Weighted clusters for the spin-1/2 Heisenberg model on the kagome lattice with fully connected hexagons, J = (1, 1, 0.6)

Spins 1/2 sit on the infinite kagome lattice with fully connected hexagons. Its 2D cell has three sites (A1 to A3), and A2(0,−1) is A2 shifted by (0,−1) cells. Each cell's 15 bonds form three symmetry classes:
class 1, J₁ = 1: A1–A2, A1–A2(0,−1), A1–A3, A1–A3(1,−1), A2–A3, A2–A3(1,0) (making a connected net)
class 2, J₂ = 1: A1–A2(−1,0), A1–A2(1,−1), A1–A3(1,0), A1–A3(0,−1), A2–A3(0,1), A2–A3(1,−1) (second neighbours, making separate nets)
class 3, J₃ = 0.6: A1–A1(1,0), A2–A2(1,−1), A3–A3(0,1) (diameters of the hexagons, making chains)
H = Σ J Sᵢ·Sⱼ counts each bond once, with ħ = 1. Bound the ground-state energy per site, e.

Bounds are rounded outwards (lower ones down, upper ones up), and a tiny safety margin can shift even round values. Unless stated otherwise, gaps and percentages come from the printed numbers.

Let c₁, c₂, c₃ be the means of ⟨S·S⟩ over each class. Then e = 2c₁ + 2c₂ + 0.6 c₃. Adding angular momenta shows 2c₁ + c₂ ≥ −3/4 on a triangle (A1, A3, A2(−1,0)), 3c₂ ≥ −3/4 on a triangle (A1, A2(−1,0), A3(0,−1)) and 4c₁ + 4c₂ + 2c₃ ≥ −3/2 on a 5-site simplex (A1, A3, A1(−1,0), A2(−1,0), A3(0,−1)). Multiplying by 0.4, 2/15 and 0.3 and summing gives e ≥ −0.8500.

Any state bounds e from above. These repeat a unit along the given cell vectors, perhaps with commuting or disjoint gates on top, so that interval arithmetic can evaluate them on the infinite lattice.
optimized unit | repeated by | e ≤
three unentangled spins | (1,0) (0,1) | −0.35 + 10⁻⁶
three spins with 15 commuting gates exp(−iθSᶻSᶻ), one a bond, in local axes | (1,0) (0,1) | −0.4967
one 15-site cluster | (2,−3) (1,1) | −0.4958
one 15-site cluster joined by three 4-site gates | (2,−3) (1,1) | −0.5205

For Anderson's cluster bound, spread one cell's total couplings, 6 for c₁, 6 for c₂ and 1.8 for c₃, over the matching terms in a cluster, to make an operator W. Averaged over its symmetry copies, ⟨W⟩ = 3e in the ground state, so e ≥ λ/3 for its lowest eigenvalue λ. The weights can be tuned, and other terms added with weights that cancel over equivalent places, since neither changes that average. These are six of 50 clusters tried with tuned weights, each the best trade-off of bound and simplicity in its size range, except IV, picked as a weaker contrast:
I, a 5-site simplex: A1, A3, A1(−1,0), A2(−1,0), A3(0,−1)
II, a 5-site simplex with three of its 22 neighbours: A1, A3, A1(−1,0), A2(−1,0), A3(0,−1), A2(0,−1), A3(−1,0), A1(−1,1)
III, A1 with its ten neighbours: A1, A1(1,0), A1(−1,0), A2, A3, A2(0,−1), A3(1,−1), A2(−1,0), A3(1,0), A3(0,−1), A2(1,−1)
IV, a 6-site simplex with six of its 24 neighbours: A1, A3, A1(−1,0), A2(−1,0), A2(0,−1), A3(0,−1), A2, A1(0,−1), A3(−1,0), A1(−1,1), A2(−1,−1), A3(1,−1)
V, a tetrahedron with nine of its 19 neighbours: A1, A3, A1(−1,0), A2(−1,0), A1(−1,1), A2(0,−1), A3(0,−1), A2, A3(−1,0), A2(−1,1), A3(−1,1), A1(0,1), A1(−2,1)
VI, a tetrahedron with nine of its 19 neighbours and one further site: A1, A3, A1(−1,0), A2(−1,0), A1(−1,1), A2(0,−1), A3(0,−1), A1(0,−1), A2, A3(−1,0), A2(−1,1), A3(−1,1), A1(0,1), A1(−2,1)

The table has certified lower bounds on e, with the number of free weights in brackets. The gap is from a row's best bound to the best trial state's energy, relative to that energy's magnitude, 0.5205.
cluster | sites | bonds by class | equal weights | tuned weights | added pair terms | added four-site terms | gap | seconds
I | 5 | 4+4+2 | −0.8501 | −0.8501 (3) | none free | −0.8501 (4) | 63% | <0.1
II | 8 | 10+7+3 | −0.8770 | −0.7273 (9) | −0.7273 (11) | −0.7104 (61) | 36% | 0.4
III | 11 | 14+12+6 | −0.7297 | −0.6424 (7) | −0.6375 (9) | −0.6228 (56) | 20% | 2
IV | 12 | 18+12+3 | −0.9844 | −0.7083 (2) | none free | −0.7001 (5) | 35% | 0.7
V | 13 | 17+14+7 | −0.7697 | −0.6312 (18) | −0.6239 (33) | not run | 20% | 5
VI | 14 | 19+14+7 | −0.8135 | −0.6308 (19) | −0.6232 (37) | not run | 20% | 9
On III, tuned weights close 42% of the gap from −0.7297, added pair terms 2.3% and added four-site terms 7.0%. The 11 sites of III beat the 12 of IV by 0.0773.

Number the sites of III from 1 to 11. Each row's terms share its weight evenly.
for | terms | equal weight | mean in a ground state of that W | tuned weight
c₁ | 1–4, 1–5, 1–6, 1–7 | 12/7 | −0.057 | 4.041
c₁ | 2–9, 2–11, 3–8, 3–10 | 12/7 | −0.389 | 0.5
c₁ | 4–5, 6–7 | 6/7 | −0.356 | 0.366
c₁ | 4–9, 5–8, 6–10, 7–11 | 12/7 | −0.189 | 1.093
c₂ | 1–8, 1–9, 1–10, 1–11 | 2 | −0.276 | 4.142
c₂ | 2–4, 2–7, 3–5, 3–6 | 2 | −0.093 | 0.558
c₂ | 4–7, 5–6 | 1 | −0.403 | 0.556
c₂ | 8–10, 9–11 | 1 | 0.040 | 0.744
c₃ | 1–2, 1–3 | 0.6 | 0.167 | 0.763
c₃ | 4–11, 5–10, 6–8, 7–9 | 1.2 | 0.172 | 1.037
Equal weights let c₂ be −0.403 on 4–7 but 0.040 on the equivalent 8–10. Tuning gives these two terms the weights 0.28 and 0.37, and both means become −0.199 in a mixture of the tuned W's lowest states. For total Sᶻ = 1/2, 3/2, 5/2, 7/2, 9/2, W's lowest levels are −1.9271, −1.9271, −1.9180, −1.7997, −1.5117, and no other sector goes below the least of them. With these rounded weights, interval Cholesky factorization proves W ≥ −1.9272, so e ≥ −0.6424.

That optimum still tells apart operators that the lattice makes equivalent. Added terms equalize the sets (a) and (b) in turn.
set | added terms | mean just before its turn | weight
(a) | S·S on 2–5, 2–6, 3–4, 3–7 | −0.089 | −0.189
(a) | S·S on 4–10, 5–11, 6–9, 7–8 | 0.032 | 0.189
(b) | S·S on 4–6, 5–7 | 0.173 | 0.045
(b) | S·S on 4–8, 5–9, 6–11, 7–10 | 0.141 | −0.045
The ten earlier weights are now 4.022, 0.518, 0.338, 1.122, 4.102, 0.539, 0.582, 0.777, 0.631, 1.169. With this rounding, W ≥ −1.9126, so e ≥ −0.6376, a gain of 0.0048. With unrounded weights, the two steps bring 95% and 5% of the gain. The table's −0.6375 comes from a separate certificate, with the weights tuned to seven decimals.

The best lower bound is the table's entry for III with added four-site terms, whose certificate isn't printed. So −0.6228 ≤ e ≤ −0.5205, which is 0.1705 to 0.2728 below the unentangled state's −0.35.
uncertified mean | optimum of cluster III | best trial state | difference × coefficient in e
c₁ | −0.1656 | −0.1633 | 0.0046
c₂ | −0.1893 | −0.1460 | 0.0866
c₃ | 0.1453 | 0.1633 | 0.0108
The last column adds up to 0.1020, which differs from cluster III's gap of 0.1023 owing to rounding.

Retuning cluster V, without added terms, at other values of J₃ gives these bounds, beside its uncertified means:
J₃ | e ≥ | c₁ | c₂ | c₃
0 | −0.7563 | −0.18 | −0.20 | 0.23
0.2 | −0.7100 | −0.18 | −0.20 | 0.23
0.4 | −0.6659 | −0.18 | −0.20 | 0.21
0.8 | −0.6163 | −0.12 | −0.18 | −0.01
1 | −0.6740 | −0.02 | −0.14 | −0.37
1.4 | −0.8297 | 0.02 | −0.15 | −0.41
Used as a trial state at another J₃, the original ground state has energy e + (c₃)(J₃ − 0.6), which can't be below that row's bound. Since e ≤ −0.5205, J₃ = 1 gives c₃ ≥ (−0.6740 + 0.5205)/0.4 ≥ −0.384.